Zero-point isotope shift between ⁶⁹Ga³¹P and ⁷¹Ga³¹P

The ³Π state of ⁶⁹Ga³¹P, not rotating and with electron spin ignored, is modelled in cm⁻¹ on the whole line by

H = −1.774873 d²/dx² + V, V = 19210y² − 400y³ + 2200y⁴ − 400y⁵, y = 1 − e⁻ˣ < 1.

Here x = 1.5(r − 2.24) for a bond length r in Å, and the reduced mass 21.37036 u gives the kinetic coefficient K = 1.774873. V was fitted to CCSD(T)/def2-TZVPP energies from 2.02 to 2.64 Å (rms error 4 cm⁻¹ about its unrounded minimum) and made to keep a single well outside that range; the rounded numbers define H.

For ⁷¹Ga³¹P (reduced mass 21.55876 u) V is the same and K = 1.759362. With E(K) the lowest eigenvalue, bound Δ = E(1.774873) − E(1.759362), and the rms spread of r in ⁶⁹Ga³¹P. All claims are about this model, not about experiment.

Bounds, including derived ones and any figure marked "at least", are rounded outwards (lower ones down, upper ones up). Percentages of Δ come from the printed bounds, and ⟨V⟩ is the printed upper bound less the kinetic energy.

Sturm's theorem gives V ≥ 19210(y − 4.5×10⁻⁵)² − 0.05, a Morse curve, so at each K used below

E(K) ≥ 0.999955√(19210K) − K/4 − 0.05.

This is 184.147 for ⁶⁹Ga³¹P and 183.342 for ⁷¹Ga³¹P. The state exp(−px − be⁻ˣ) has kinetic energy Kp/2. For ⁶⁹Ga³¹P, p = 103.68 and b = 104.2 give 92.009416 and ⟨V⟩ ≈ 92.338247, so E ≤ 184.347663, with energy variance 0.2405. For ⁷¹Ga³¹P, p = 104.18 and b = 104.7 give 91.645167 and ⟨V⟩ ≈ 91.896523, so E ≤ 183.541690, with energy variance 0.2349. From V ≥ 19200y² − 1, the next levels are at least 548.8 and 546.4. Temple's inequality subtracts 0.2405/364.45 and 0.2349/362.86, leaving the lower bounds 184.347002 and 183.541042.

Subtracting gives 0.60 ≤ Δ ≤ 1.01 with the Morse bound. But H is linear in K, so E(K) is concave, and the slope Δ/0.015511 lies between those of chords reaching a distance h further out on either side, to fictitious masses. Errors in E are then multiplied by 0.015511/h, while curvature costs more as h grows. With h = 0.3, the Morse formula gives E(2.074873) ≥ 199.067 and E(1.459362) ≥ 167.012, so

(199.067 − 184.347663)/0.3 ≤ Δ/0.015511 ≤ (183.54169 − 167.012)/0.3, or 0.761 ≤ Δ ≤ 0.855.

The table repeats this with three grades of bound on E, each also calculated at the fictitious masses. The last multiplies the trial state by a sextic in y (6 ms per mass), which gives [184.3474719, 184.3474720] and [183.5414962, 183.5414963] for the two real ones.

Δ from | Morse | Temple | Temple, 7 functions
subtraction | [0.60, 1.01] | [0.8053, 0.8067] | [0.8059756, 0.8059758]
h = 0.9 | [0.71, 0.96] | [0.72, 0.96] | [0.72, 0.96]
h = 0.3 | [0.761, 0.855] | [0.772, 0.846] | [0.772, 0.846]
h = 0.07 | [0.75, 0.86] | [0.796, 0.817] | [0.796, 0.816]
h = 0.02 | [0.64, 0.97] | [0.8014, 0.8106] | [0.8019, 0.8101]
h = 0.004 | [0.0, 1.6] | [0.8007, 0.8108] | [0.8037, 0.8083]

With the Morse bound, chords at h = 0.3 narrow the width from 51% of Δ to 12%. With Temple's, subtraction (0.17% of Δ) beats the best chords (1.1%, at h = 0.02). With 7 functions, subtraction (2.5×10⁻⁵% of Δ) beats the best chords (0.57%, at h = 0.004). The table's best ends give 0.8059756 ≤ Δ ≤ 0.8059758 cm⁻¹. The harmonic rule √19210·(√1.774873 − √1.759362) = 0.80862 is too high by at least 0.0026; less the Morse term 0.015511/4 it is 0.80474, too low by at least 0.0012.

The slope dE/dK is ⟨−d²/dx²⟩. Chords to K = 1.774873 ± 0.002, with 11 functions, put it between 51.832 and 51.863, so Heisenberg's inequality gives Var x ≥ 1/(4·51.863). In the other direction, the sum rule Σₙ(Eₙ − E₀)|x₀ₙ|² = 1.774873 gives Var x ≤ 1.774873/(E₁ − E₀). From V ≥ 19300y² − 4, E₂ ≥ 910, and Lehmann's method with 10 functions proves E₁ − E₀ ≥ 366.237. Dividing by the scale 1.5 Å⁻¹, the rms spread of r in ⁶⁹Ga³¹P lies in [4.628, 4.641] pm. A grid solution has 4.635 pm, with 0.50% of the sum rule beyond n = 1 (both uncertified). The harmonic value 4.62172 pm is too low by at least 0.0062 pm.

Gaps and ratios use the printed bounds unless stated. Intermediate decimals and uncertified values are each rounded from full precision.